How a Zeeman field on C4 polarizes the rest of chlorobenzene

Chlorobenzene, C₆H₅Cl, is the planar ring C(Cl)–CH–CH–CH–CH–CH, numbered 1 to 6 in that order, with Cl7 on C1. The ring atoms lie on a circle in the yz plane, with z pointing from its centre to C1 and numbers increasing from +z towards +y, and outside bonds are radial. Its bonds, and their symmetric copies, are C1–C2 = 1.40, C2–C3 = 1.40, C3–C4 = 1.40, C1–Cl7 = 1.75 and C–H = 1.09 Å. Ĥ is the Coulomb Hamiltonian of 8 π electrons (50 more are frozen) in 7 orbitals: π₁² π₂² π₃² π₄² of Hartree–Fock (RHF) in cc-pVDZ, and the 3 virtual π combinations closest to the STO-3G space. Its rounded integrals define a finite-basis problem, not the continuum one. Energies are in Eh, with totals counted from E(RHF) = −689.641 Eh. The Fock levels are π₁ −0.540 (26% each on C1 and Cl7), π₂ −0.467 (58% on Cl7), π₃ −0.349, π₄ −0.335 (29% on C4), π₅ 0.219, π₆ 0.224 and π₇ 0.445. Percentages are uncertified weights of orbitals on atoms and, below, of vectors in excitations i → a of the RHF determinant (only the largest are listed).

ψ is the lowest of 260 ¹A₁ states (in C₂v), with energy E₀. Let O_b be the π spin S_z on atom b, in Löwdin-orthogonalized projections of the valence STO-3G functions. Adding −εO_a to Ĥ, where a is C4, changes ⟨O_b⟩ by εR_b to first order. Bound R_b, first when b is Cl7. Bounds are rounded outwards. Widths are taken from the printed bounds; other table entries, intermediate steps and diagnostics use unrounded values.

As an exception, the self-response's ratio to the uncoupled one comes from the printed numbers. Its range is rounded outwards.

R_b = 2⟨f|K⁻¹|g⟩, where K = Ĥ − E₀, and f and g are O_aψ and O_bψ, both triplets. An untimed diagonalization, then verified, supplies ψ and the gap in K ⪰ Δ for each symmetry in which f has a part:
symmetry | states | lowest state | Δ | f consists of | ‖f‖ | ‖g‖ | ⟨f, g⟩
³A₁ | 290 | 46% π₄ → π₅ | 0.187 | 36% π₄ → π₅ and 17% π₄ → π₇ | 0.3985 | 0.0964 | −0.0016

For any x and y, with residuals r = f − Kx and s = g − Ky, J = ⟨f, y⟩ + ⟨x, s⟩ is off by ⟨r|K⁻¹|s⟩. As ‖2K⁻¹ − 1/Δ‖ ≤ 1/Δ, R_b lies in 2J + (⟨r, s⟩ ± ‖r‖‖s‖)/Δ (Barnsley–Robinson). With x = y = 0 this is (−0.001613 ± 0.3985×0.09644)/0.187 ≈ [−0.22, 0.20]. Taking x = f/ω, with f's mean excitation energy ω = 0.287, and y likewise, gives −0.0170 + (−0.0009937 ± 0.1702×0.01924)/0.187 ≈ [−0.040, −0.004]. Later rows make J stationary in larger spaces: the span of O_cψ over all atoms c, or excitations of the determinant. Widths are relative to the uncertified R_b = −0.0267.
x and y | dimension | ms | 2J | centre shift | ± | R_b | relative width | R_a
x = y = 0 | 0 | 1 | 0 | −0.009 | 0.206 | [−0.22, 0.20] | 1570% | [0.00, 1.70]
x ∝ f, y ∝ g | 1 | 1 | −0.017 | −0.0053 | 0.0175 | [−0.040, −0.004] | 135% | [1.10, 1.42]
span of all O_cψ | 4 | 1 | −0.0231 | −0.0048 | 0.0149 | [−0.043, −0.013] | 112% | [1.14, 1.46]
singles | 7 | 1 | −0.019 | −0.016 | 0.118 | [−0.16, 0.09] | 936% | [0.89, 2.27]
up to doubles | 47 | 2 | −0.02 | −0.015 | 0.099 | [−0.14, 0.07] | 787% | [1.00, 2.21]
up to triples | 155 | 2 | −0.0265 | −0.0011 | 0.0084 | [−0.036, −0.019] | 64% | [1.23, 1.36]
up to quadruples | 251 | 5 | −0.02651 | −0.00085 | 0.00373 | [−0.0311, −0.0236] | 28% | [1.247, 1.304]
up to quintuples | 287 | 4 | −0.0266826 | 0.0000052 | 0.000008 | [−0.026686, −0.026669] | 0.064% | [1.252690, 1.252715]

The 4 vectors made from the correlated ψ give an interval 7.0 times narrower than the 47 excitations of the determinant.

For all atoms, beside the uncertified sum over uncoupled RHF orbitals:
b | bonds from C4 | ⟨f, g⟩ | uncoupled | x ∝ f, y ∝ g | span of all O_cψ | up to quintuples | first of all the trial spaces to fix the sign
C4 | 0 | 0.1588 | 0.370 | [1.10, 1.42] | [1.14, 1.46] | [1.252690, 1.252715] | x ∝ f, y ∝ g
C3, C5 | 1 | −0.0808 | −0.149 | [−0.84, −0.55] | [−0.86, −0.58] | [−0.687644, −0.687627] | x ∝ f, y ∝ g
C2, C6 | 2 | 0.0166 | 0.005 | [0.16, 0.45] | [0.20, 0.48] | [0.314871, 0.314892] | x ∝ f, y ∝ g
C1 | 3 | −0.0288 | −0.075 | [−0.62, −0.27] | [−0.67, −0.36] | [−0.480540, −0.480495] | x ∝ f, y ∝ g
Cl7 | 4 | −0.0016 | −0.007 | [−0.040, −0.004] | [−0.043, −0.013] | [−0.026686, −0.026669] | x ∝ f, y ∝ g

Alternation of the sign with the number of bonds provably fails at Cl7. By the best bounds on R_a, the self-response is 3.38 to 3.39 times the uncoupled one.